Sturmian bounds for HeH₈⁹⁺ as a centred square antiprism

Nucleus 1 (charge 2) is at (0,0,0); nuclei 2–5 (charge 1) are at height z = 2.4, 2.8 from the z axis, at azimuths 0°, 90°, 180° and 270°; nuclei 6–9 (charge 1) are at height z = −2.4, 2.8 from the z axis, at azimuths 45°, 135°, 225° and 315°. They are held fixed. An electron in ℝ³, at distances r₁, …, r₉ from them, has H = −½Δ − 2/r₁ − 1/r₂ − … − 1/r₉ in atomic units. We enclose its ground energy E.

Bounds are rounded outwards (lower ones down, upper ones up), and the ratios Mv/v up for E's lower bound and down for its upper one. Gaps and percentages of −E come from the printed bounds.

The point group D₄d makes the sites within {2–9} equivalent. The table gives the distances Rᵢⱼ, the potential of the other charges Zⱼ, and ⟨H⟩ (rounded up) in each nucleus's own 1s orbital. Distances, overlaps and matrices are shown rounded, but used unrounded.
site | to 1 | to 2–9 | Σ Zⱼ/Rᵢⱼ | 1s energy
1 | – | 3.69 (×8) | 2.17 | −4.16
2 | 3.69 | 3.96 (×2), 5.26 (×2), 5.6, 7.06 (×2) | 1.89 | −2.38
Site 1 gives E ≤ −4.16, and merging all 10 units of charge gives E ≥ −50.

In the inner product of −½Δ + k²/2, k/rᵢ = Σₙ Pᵢₙ/n, where Pᵢₙ projects on the n² Sturmians of shell n about site i (hydrogen orbitals, all with exponent k). So H ≥ −k²/2 exactly when K = Σ ZᵢPᵢₙ/n is at most k (Birman–Schwinger). Past shell N, replacing 1/n by 1/(N+1) raises K and gives a lower bound on E, while replacing it by 0 gives an upper bound. As Σₙ Pᵢₙ = 1, either leaves a finite matrix.

For N = 1, K ≤ 5 + ½Σ ZᵢPᵢ₁, and that sum's nonzero eigenvalues are those of Mᵢⱼ = S(Rᵢⱼ)Zⱼ, with the overlap S(R) = (1+kR)e^(−kR). For a positive v, the top one lies between the least and greatest (Mv)ᵢ/vᵢ (Collatz–Wielandt). At k = 6.1, S(3.69) = 4.0×10⁻⁹ and the rest are under 0.0005. With v = 1 the greatest ratio is 2.001. So K ≤ 5 + 2.001/2 ≤ 6.1, and E ≥ −18.605.
For the upper bound, K ≥ Σ ZᵢPᵢ₁. At k = 1.97, S(3.69) = 0.0058, S(3.96) = 0.0036 and the rest are under 0.0005. With v = 1 on {1} alone the least ratio is 2.000. So K reaches 2.000 ≥ 1.97, and E ≤ −1.94045.

More shells, with k tuned, give these bounds in interval arithmetic. Only functions invariant under D₄d are needed, as the ground state is positive.
N | functions | tail 10/(N+1) | lower | upper | gap/(−E) | time
1 | 2 | 5 | −18.1 | −2.0 | 389% | 30 ms
2 | 6 | 10/3 | −10.9 | −2.0 | 215% | 20 ms
3 | 14 | 5/2 | −8.01 | −2.13 | 142% | 20 ms
4 | 26 | 2 | −6.49 | −2.46 | 97% | 20 ms
6 | 69 | 10/7 | −4.99 | −3.32 | 40% | 40 ms
8 | 144 | 10/9 | −4.49 | −3.84 | 16% | 70 ms
12 | 428 | 10/13 | −4.26 | −4.06 | 4.8% | 0.3 s
16 | 948 | 10/17 | −4.208 | −4.117 | 2.2% | 1.4 s
20 | 1778 | 10/21 | −4.191 | −4.140 | 1.2% | 6.1 s
From N = 12 to 20 the gap falls like N^−2.7. At N = 20 the printed upper bound still doesn't beat site 1's single orbital, −4.16. An uncertified Ritz calculation in 396 Gaussians gives −4.169.

A cut only misprices the weight beyond it. Here, uncertified, are the N = 20 trial state's weights ⟨Pᵢₙ⟩ in percent, the Gaussians' ⟨1/rᵢ⟩ = −∂E/∂Zᵢ, and the same derivative of the N = 2 lower bound.
site | n=1 | 2 | 3 | 4 | 5 | 6 | 7 | 8 | 9 | n>9 | ⟨1/rᵢ⟩ | at N=2
1 | 85.7 | 13.5 | 0.8 | <0.1 | <0.1 | <0.1 | <0.1 | <0.1 | <0.1 | <0.1 | 2.00 | 4.67
2 | <0.1 | <0.1 | 0.2 | 1.6 | 7.2 | 18.0 | 23.4 | 15.1 | 7.9 | 26.6 | 0.271 | 1.56
So ⟨−½Δ⟩ ≈ −4.169 + 2×2.00 + 8×0.271 ≈ 2.0. Cutting only some sites from 12 shells to 2 drops the lower bound from −4.258 to −10.89 for {2–9} (160% of −E) and −4.258 for {1} (the same to these digits).

Changing the charge of {2–9}, at N = 12:
charge | E
0.25 | [−2.569, −2.503]
0.5 | [−3.14, −3.01]
0.75 | [−3.70, −3.53]
1 | [−4.26, −4.06]
1.25 | [−4.82, −4.58]
1.5 | [−5.39, −5.11]
E is concave in it, with slope −8⟨1/r₂⟩. So the chords from 1 to 0.25 and 1.5 prove 0.24 ≤ ⟨1/r₂⟩ ≤ 0.333.